Exactly solvable pieces for the spin-2 Heisenberg model on a modulated simple cubic lattice, J = (−1, 1/3, 1/2)

Spins 2 sit on an infinite simple cubic lattice with a periodic pattern of couplings. Its 3D cell has eight sites (A1 to A8), and A3(0,0,−1) is A3 shifted by (0,0,−1) cells. Each cell's 24 bonds form three symmetry classes:
class 1, J₁ = −1: A1–A3(0,0,−1), A1–A4, A2–A5, A2–A7, A3–A8, A4–A8(0,0,−1), A5–A6, A6–A7 (making squares)
class 2, J₂ = 1/3: A1–A3, A1–A4(0,1,0), A2–A5(0,1,0), A2–A7(0,0,−1), A3–A8(0,1,0), A4–A8, A5–A6(0,0,−1), A6–A7(0,−1,0) (making squares)
class 3, J₃ = 1/2: A1–A2, A1–A6(1,0,0), A2–A8(−1,1,−1), A3–A5(1,0,1), A3–A7, A4–A5, A4–A7(1,−1,0), A6–A8 (making chains)
H = Σ J Sᵢ·Sⱼ counts each bond once, with ħ = 1. Bound the ground-state energy per site, e.

Decimal bounds are rounded outwards (lower ones down, upper ones up). Gaps and percentages come from the printed numbers.

Let cₖ be the mean of ⟨S·S⟩ over class k. The classes have 1, 1 and 1 bonds per site, so e = −c₁ + (1/3)c₂ + (1/2)c₃. An operator inequality on a small piece, averaged over its symmetry copies, constrains c₁, c₂ and c₃ in any state. Minimizing e under such constraints gives a lower bound. A piece's sites are numbered as listed, and a sum of spins shares its letter with its quantum number.

Single bonds allow −6 ≤ c₁, c₂, c₃ ≤ 4, so e ≥ −9, with the optimum c = (4, −6, −6).

Stars.
(a) On the three-arm star {A1, A2, A3, A6(1,0,0)}, K = S₂+S₃+S₄ and T = S₁+K give S₁·K = (1/2)T(T+1) − (1/2)K(K+1) − 3, with minimum −14 at (K, T) = (6, 4) (next −12 at (5, 3), then −10 at (4, 2)). Its bonds 1–3 (class 2) and 1–2, 1–4 (class 3) give c₂ + 2c₃ ≥ −14, which the last optimum's −18 violates.
(b) On the four-arm star {A1, A2, A3, A4(0,1,0), A6(1,0,0)}, K = S₂+S₃+S₄+S₅ and T = S₁+K give S₁·K = (1/2)T(T+1) − (1/2)K(K+1) − 3, with minimum −18 at (K, T) = (8, 6) (next −16 at (7, 5), then −14 at (6, 4)). Its bonds 1–3, 1–4 (class 2) and 1–2, 1–5 (class 3) give 2c₂ + 2c₃ ≥ −18, which the last optimum's −24 violates.
By c₁ ≤ 4, (a) and (b), e = (−c₁) + (1/6)(c₂ + 2c₃) + (1/12)(2c₂ + 2c₃) ≥ −4 − 7/3 − 3/2 = −47/6, now at c = (4, −4, −5).

Complete multipartite pieces.
(c) On the square {A1, A5(0,1,0), A2, A4(0,1,0)} (opposite corners first), K = S₁+S₂, L = S₃+S₄ and T = K+L give K·L = (1/2)T(T+1) − (1/2)L(L+1) − (1/2)K(K+1), with minimum −20 at (K, L, T) = (4, 4, 0) (next −19 at (4, 4, 1)). Its bonds 1–4, 2–3 (class 2) and 1–3, 2–4 (class 3) give 2c₂ + 2c₃ ≥ −20, which the last optimum's −18 satisfies.
They gain nothing, as c = (4, −4, −5) still satisfies all 6 inequalities kept for these pieces. The others aren't listed here.

Trial states give upper bounds.
Point the spins in a plane, with A1 at 0°, A2 at 120°, A3 at 225°, A4 at 15°, A5 at 135°, A6 at 120°, A7 at 105°, A8 at 240°, and turn them by 0°, 210° and 210° per cell along the three axes. Then c₁ = 4cos 15°, c₂ = 4cos 135° and c₃ = 4cos 120°, so e ≤ −5.8065.
Put A3 and A8 down and A1, A2, A4, A5, A6 and A7 up, reversing with each step along the second or third axis. Then 0 of 8, 8 of 8 and 4 of 8 bonds are antiparallel, so c = (4, −4, 0) and e ≤ −16/3 < −5.3333.
On each antiparallel bond, with i up and j down, now apply exp(−2iθ SˣᵢSʸⱼ), and write s = sin θ, u = cos θ. These gates commute, and a partner of spin S shortens a site's mean spin by u^(2S). Summing 2S over a site's partners gives m = 8 (A1, A5), 12 (A2, A3, A4, A6) and 16 (A7, A8). With g = uᵐ⁻¹, a gated bond's ⟨S·S⟩ is multiplied by gᵢgⱼ + s(gᵢ + gⱼ), and any other's by u^(2S) for each partner that its ends don't share:
  c₁ = 2u²⁰ + 2u²⁸
  c₂ = −2u¹⁸ − 2u²⁶ − 2su⁷ − 4su¹¹ − 2su¹⁵
  c₃ = 2u²⁰ − 2u²⁶ − 2su¹¹ − 2su¹⁵
At s = 0.04, c ≈ (3.9239, −4.2474, −0.1489) and e ≤ −5.4141.

Each row keeps the pieces above it, except in the last column. Gaps run from the exact fractions above to the −5.8065 of the coplanar state, relative to its magnitude.
pieces added | inequalities kept for these pieces (the strongest for each left side) | e ≥ | gap | e ≥ from these and single bonds
single bonds | 6 | −9.0000 | 55% | −9.0000
stars | 16 | −7.8334 | 35% | −7.8334
complete multipartite pieces | 6 | −7.8334 | 35% | −8.3334
The last column also rests on:
  for complete multipartite pieces, e = (−c₁) + (1/6)c₃ + (1/6)(2c₂ + 2c₃) ≥ −4 − 1 − 10/3 = −25/3
Of the inequalities kept in all rows together, 19 aren't printed above, as no bound in the table needs them.

So −7.8334 ≤ e ≤ −5.8065. The coplanar state, with c ≈ (3.8637, −2.8284, −2), leaves slack 0.1363 in c₁ ≤ 4, 7.1716 in (a) and 8.3432 in (b). Multiplied by 1, 1/6 and 1/12, that is 7%, 59% and 34% of the gap of 2.0269. With e ≤ −5.8065, the inequalities above force c₁ ≥ 1.973; c₂ ≤ 3.581; c₃ ≤ 0.387.

Varying J₂ alone also uses:
  2c₃ ≥ −10, from equal weights on the two-arm star {A1, A2, A6(1,0,0)}
  2c₂ ≥ −10, from equal weights on the two-arm star {A1, A3, A4(0,1,0)}
The bound is then a broken line:
J₂ | optimal c | e ≥
0 to 1/2 | (4, −4, −5) | −13/2 − 4J₂
1/2 to 2 | (4, −5, −4) | −6 − 5J₂